Several small T2′ blocks in place of one large one: triplet formaldoxime with its H4–C–N–O dihedral at 180°, in the valence orbitals of 6-31G

Triplet formaldoxime (CH₃NO, SMILES C=NO), turned about its C–N bond so that the dihedral H4–C–N–O is 180° (from 95°). Its nuclei are fixed at these points, in Å:
C 0.024 0.148 −1.212
N −0.017 −0.477 −0.047
O 0.012 0.256 1.143
H4 0.002 −0.41 −2.136
H5 −0.093 1.22 −1.264
H6 −0.028 −0.404 1.852
We keep 18 electrons in 15 localized ROHF/6-31G valence orbitals of the triplet, freeze 6 core electrons and leave out everything beyond the span of the intrinsic atomic orbitals (built on a minimal ANO-RCC basis). Filled in Hartree–Fock: 1 = σ(C–N), 2 = σ(C–H4), 3 = σ(C–H5), 4 = sp(N), 5 = σ(N–O), 6 = sp(O), 7 = p(O), 8 = σ(O–H6). Half filled: 9 = p(C), 10 = p(N). Empty: 11 = σ*(C–N), 12 = σ*(C–H4), 13 = σ*(C–H5), 14 = σ*(N–O), 15 = σ*(O–H6).

H is the Hamiltonian in these orbitals, defined by its integrals rounded to doubles, and E₀ is its lowest triplet energy, in this finite basis and not the continuum. Energies are in millihartree, measured from the Hartree–Fock energy, rounded to −168.64822 hartree. Hartree–Fock means the solution that our iterations reach, which need not be the lowest. Bounds are proved, rounding errors included, and other numbers are only computed. The bounds are rounded outwards, and the windows between them come from the printed numbers. A solve can stop short of its optimum, usually by under 0.1 millihartree, so two solves of the same program can differ slightly.

A lower bound L comes from a semidefinite program that writes H − L as a sum of squares, plus terms that vanish at this electron number and spin. The P, Q and G conditions supply the squares O†O in which O is a sum of terms a_p a_q (P), of terms a†_p a†_q (Q), or of terms a†_p a_q and a constant (G). The T2′ condition supplies (C + u)†(C + u) + (C + v)(C + v)†, whose three-body parts cancel. Here C is a sum of cubic terms a†_p a_q a_r, and u and v are sums of single annihilators. We take the state with S_z = S, and use the terms of T2′ that change S_z by ½. The dual program minimizes the energy over one- and two-electron density matrices that give the vanishing terms a zero mean and no allowed square a negative one. No real state need have these relaxed density matrices. A square's mean is a quadratic form in its coefficients, so each condition says that this form's matrix has no negative eigenvalue. To write it, we normal-order the terms with respect to Hartree–Fock, and count distinct products of spin-orbital operators as orthonormal.

An upper bound comes from a trial state, for which we try two or more choices of orbitals and starting point, suggested by a rough solve with T2′, and keep the most promising. Apart from the bound, we compute the state's second-order perturbation correction, from a random sample of its terms if there are too many to sum.

A selected-CI trial state of about 1 million determinants in localized orbitals gives E₀ ≤ −143.1, and second-order perturbation theory would lower its energy by less than 0.01. P, Q and G give E₀ ≥ −184.5, so the window between the bounds is 41.4 wide.

The whole T2′ matrix has rows for 15³ = 3375 index triples pqr. It gives E₀ ≥ −144.3, a window of 1.2. Diagonalizing a matrix costs the cube of its size, so it can be cheaper to impose positivity on several smaller blocks of it, which may overlap. Each C then holds the triples of one block, with u and v ranging over all orbitals. We count the cost as the sum of the cubes of the blocks' sizes, relative to 3375³. Some blocks are built from these groups of orbitals. A group's change in occupation is the sum of |occupation − Hartree–Fock occupation| over its orbitals.
group | orbitals | change in occupation in the trial state
σ(C–N) | 1, 11 | 0.041
C–H bonds | 2, 3, 12, 13 | 0.093
sp(N) | 4 | 0.011
σ(N–O) | 5, 14 | 0.097
filled(O) | 6, 7 | 0.038
σ(O–H6) | 8, 15 | 0.046
p(C) | 9 | 0.005
p(N) | 10 | 0.026

We first compare some ways to form the blocks. For each block we give its number of triples, and its lowest eigenvalue at the relaxed density matrices of P, Q and G. Eigenvalues are in thousandths. A negative eigenvalue is a violation, and any above −0.05 is shown as 0. In a pattern such as o†oe, the letters say whether p, q and r are occupied (o) or empty (e) in Hartree–Fock, with q and r in either order, and ∗ is any orbital.

(a) One block for each group, holding the triples with p in that group.
σ(C–N): 450, −7.2; C–H bonds: 900, −11.6; sp(N): 225, −2.6; σ(N–O): 450, −6.1; filled(O): 450, −1.8; σ(O–H6): 450, −6.5; p(C): 225, −5.3; p(N): 225, −4.0.
The cost is 0.029, and E₀ ≥ −170.3, a window of 27.2.

(b) One block for each group, holding the triples with at least two indices in that group.
σ(C–N): 164, −3.9; C–H bonds: 592, −11.3; sp(N): 43, 0; σ(N–O): 164, −2.5; filled(O): 164, 0; σ(O–H6): 164, −4.5; p(C): 43, 0; p(N): 43, 0.
The cost is 0.0059, and E₀ ≥ −176.2, a window of 33.1.

(c) One block for each group, holding the triples with both q and r in that group.
σ(C–N): 60, −2.2; C–H bonds: 240, −7.6; sp(N): 15, 0; σ(N–O): 60, −0.3; filled(O): 60, 0; σ(O–H6): 60, −3.3; p(C): 15, 0; p(N): 15, 0.
The cost is 3.8×10⁻⁴, and E₀ ≥ −180.3, a window of 37.2.

(d) One block for each group, holding the triples with one of q and r in that group and the other occupied.
σ(C–N): 585, −10.4; C–H bonds: 1140, −16.2; sp(N): 285, −2.0; σ(N–O): 585, −10.3; filled(O): 540, −5.3; σ(O–H6): 585, −8.5; p(C): 285, −8.8; p(N): 285, −6.5.
The cost is 0.060, and E₀ ≥ −165.2, a window of 22.1.

(e) One block for each pattern of occupied and empty orbitals.
o†oo: 1000, −7.5; o†oe: 1000, −9.2; o†ee: 250, −6.7; e†oo: 500, −13.2; e†oe: 500, −6.3; e†ee: 125, −1.8.
The cost is 0.059, and E₀ ≥ −170.3, a window of 27.2.

(f) One block for each number of occupied orbitals among q and r.
∗†oo: 1500, −22.8; ∗†oe: 1500, −14.6; ∗†ee: 375, −7.2.
The cost is 0.18, and E₀ ≥ −157.6, a window of 14.5.

Of those with at least four blocks and a cost under 0.2, (d) is the best, so we start from it and merge blocks. Each round tries several pairs, and keeps the merger that gains most. The tables give the merged block's lowest and fifth-lowest eigenvalues, at the relaxed density matrices before the merger. A round's candidates are the mergers that keep the cost under 0.8. If there are more than ten, we find the five lowest eigenvalues for each, and try the seven with the lowest sum and three others at random. We stop once we have 96% of the whole matrix's gain, or when a round has fewer than two candidates.

Round 1, with the blocks B1 = σ(C–N), B2 = C–H bonds, B3 = sp(N), B4 = σ(N–O), B5 = filled(O), B6 = σ(O–H6), B7 = p(C) and B8 = p(N). We try 10 of the 28 candidates.
merger | triples | lowest eigenvalue | fifth
B1+B2 | 1665 | −4.2 | −2.5
B1+B4 | 1140 | −3.4 | −2.2
B1+B7 | 840 | −2.7 | −1.3
B1+B8 | 840 | −3.0 | −1.1
B2+B4 | 1665 | −4.1 | −2.2
B3+B4 | 840 | −3.9 | −1.0
B3+B6 | 840 | −0.6 | −0.3
B3+B7 | 540 | −3.4 | −0.2
B4+B6 | 1140 | −2.5 | −1.8
B6+B8 | 840 | −1.1 | −0.4
Gains (here and below, from the unrounded bounds), largest first: B1+B2 5.1, B1+B4 3.5, B2+B4 3.1, B4+B6 2.2, B3+B4 1.2, B1+B7 1.1, B1+B8 1.1, B6+B8 0.20, B3+B6 0.17, B3+B7 0.15.
With B1+B2 the cost is 0.14, and E₀ ≥ −160.1, a window of 17.0.

Round 2, with the blocks B1 = σ(C–N) + C–H bonds, B2 = sp(N), B3 = σ(N–O), B4 = filled(O), B5 = σ(O–H6), B6 = p(C) and B7 = p(N). We try 10 of the 21 candidates.
merger | triples | lowest eigenvalue | fifth
B1+B2 | 1860 | −2.9 | −1.3
B1+B3 | 2160 | −3.8 | −2.7
B1+B5 | 2160 | −2.2 | −1.4
B1+B6 | 1860 | −2.7 | −1.5
B1+B7 | 1860 | −3.9 | −1.3
B2+B3 | 840 | −3.6 | −0.9
B2+B6 | 540 | −2.4 | −0.1
B3+B4 | 1065 | −2.4 | −1.1
B3+B5 | 1140 | −2.4 | −1.8
B3+B7 | 840 | −2.6 | −1.0
Gains, largest first: B1+B3 6.1, B1+B2 2.5, B3+B5 2.2, B1+B7 2.0, B1+B6 1.9, B1+B5 1.6, B2+B3 1.1, B3+B4 1.0, B3+B7 0.62, B2+B6 0.09.
With B1+B3 the cost is 0.27, and E₀ ≥ −154.1, a window of 11.0.

Round 3, with the blocks B1 = σ(C–N) + C–H bonds + σ(N–O), B2 = sp(N), B3 = filled(O), B4 = σ(O–H6), B5 = p(C) and B6 = p(N). We try 10 of the 15 candidates.
merger | triples | lowest eigenvalue | fifth
B1+B2 | 2325 | −2.8 | −1.1
B1+B3 | 2460 | −1.9 | −1.0
B1+B4 | 2625 | −2.5 | −1.7
B1+B5 | 2325 | −2.0 | −1.1
B1+B6 | 2325 | −2.1 | −1.2
B2+B6 | 540 | −0.1 | 0
B3+B4 | 1065 | −1.4 | −0.5
B3+B6 | 765 | −0.6 | −0.2
B4+B6 | 840 | −0.5 | −0.2
B5+B6 | 540 | −1.5 | 0
Gains, largest first: B1+B4 2.8, B1+B2 2.1, B1+B3 1.9, B1+B6 1.8, B1+B5 1.5, B3+B4 0.65, B4+B6 0.14, B3+B6 0.03, B5+B6 0.02, B2+B6 0.00.
With B1+B4 the cost is 0.48, and E₀ ≥ −151.3, a window of 8.2.

Round 4, with the blocks B1 = σ(C–N) + C–H bonds + σ(N–O) + σ(O–H6), B2 = sp(N), B3 = filled(O), B4 = p(C) and B5 = p(N).
merger | triples | lowest eigenvalue | fifth
B1+B2 | 2760 | −2.3 | −0.8
B1+B3 | 2865 | −1.3 | −0.8
B1+B4 | 2760 | −1.7 | −1.0
B1+B5 | 2760 | −1.8 | −1.1
B2+B3 | 765 | 0 | 0
B2+B4 | 540 | −0.6 | 0
B2+B5 | 540 | 0 | 0
B3+B4 | 765 | −0.1 | 0
B3+B5 | 765 | −0.1 | 0
B4+B5 | 540 | −0.9 | 0
Gains, largest first: B1+B2 1.9, B1+B3 1.7, B1+B5 1.7, B1+B4 1.4, B2+B3 0.00, B2+B4 0.00, B2+B5 0.00, B3+B4 0.00, B3+B5 0.00, B4+B5 0.00.
With B1+B2 the cost is 0.55, and E₀ ≥ −149.4, a window of 6.3.

Round 5, with the blocks B1 = σ(C–N) + C–H bonds + sp(N) + σ(N–O) + σ(O–H6), B2 = filled(O), B3 = p(C) and B4 = p(N).
merger | triples | lowest eigenvalue | fifth
B1+B2 | 2940 | −0.9 | −0.6
B1+B3 | 2865 | −1.6 | −0.9
B1+B4 | 2865 | −1.7 | −0.7
B2+B3 | 765 | 0 | 0
B2+B4 | 765 | 0 | 0
B3+B4 | 540 | 0 | 0
Gains, largest first: B1+B4 1.3, B1+B2 1.2, B1+B3 0.94, B2+B3 0.00, B2+B4 0.00, B3+B4 0.00.
With B1+B4 the cost is 0.62, and E₀ ≥ −148.2, a window of 5.1.

Round 6, with the blocks B1 = σ(C–N) + C–H bonds + sp(N) + σ(N–O) + σ(O–H6) + p(N), B2 = filled(O) and B3 = p(C).
merger | triples | lowest eigenvalue | fifth
B1+B2 | 2985 | −0.5 | −0.2
B1+B3 | 2940 | −1.1 | −0.3
B2+B3 | 765 | 0 | 0
Gains, largest first: B1+B2 0.56, B1+B3 0.31, B2+B3 0.00.
With B1+B2 the cost is 0.69, and E₀ ≥ −147.6, a window of 4.5.

Leaving aside the mergers that we didn't keep, the choices that nothing as cheap beats are, in order of cost, (c), (b), (a), (d), round 1, (f), round 2, round 3, round 4, round 5, round 6 and the whole matrix, whose cost is 1.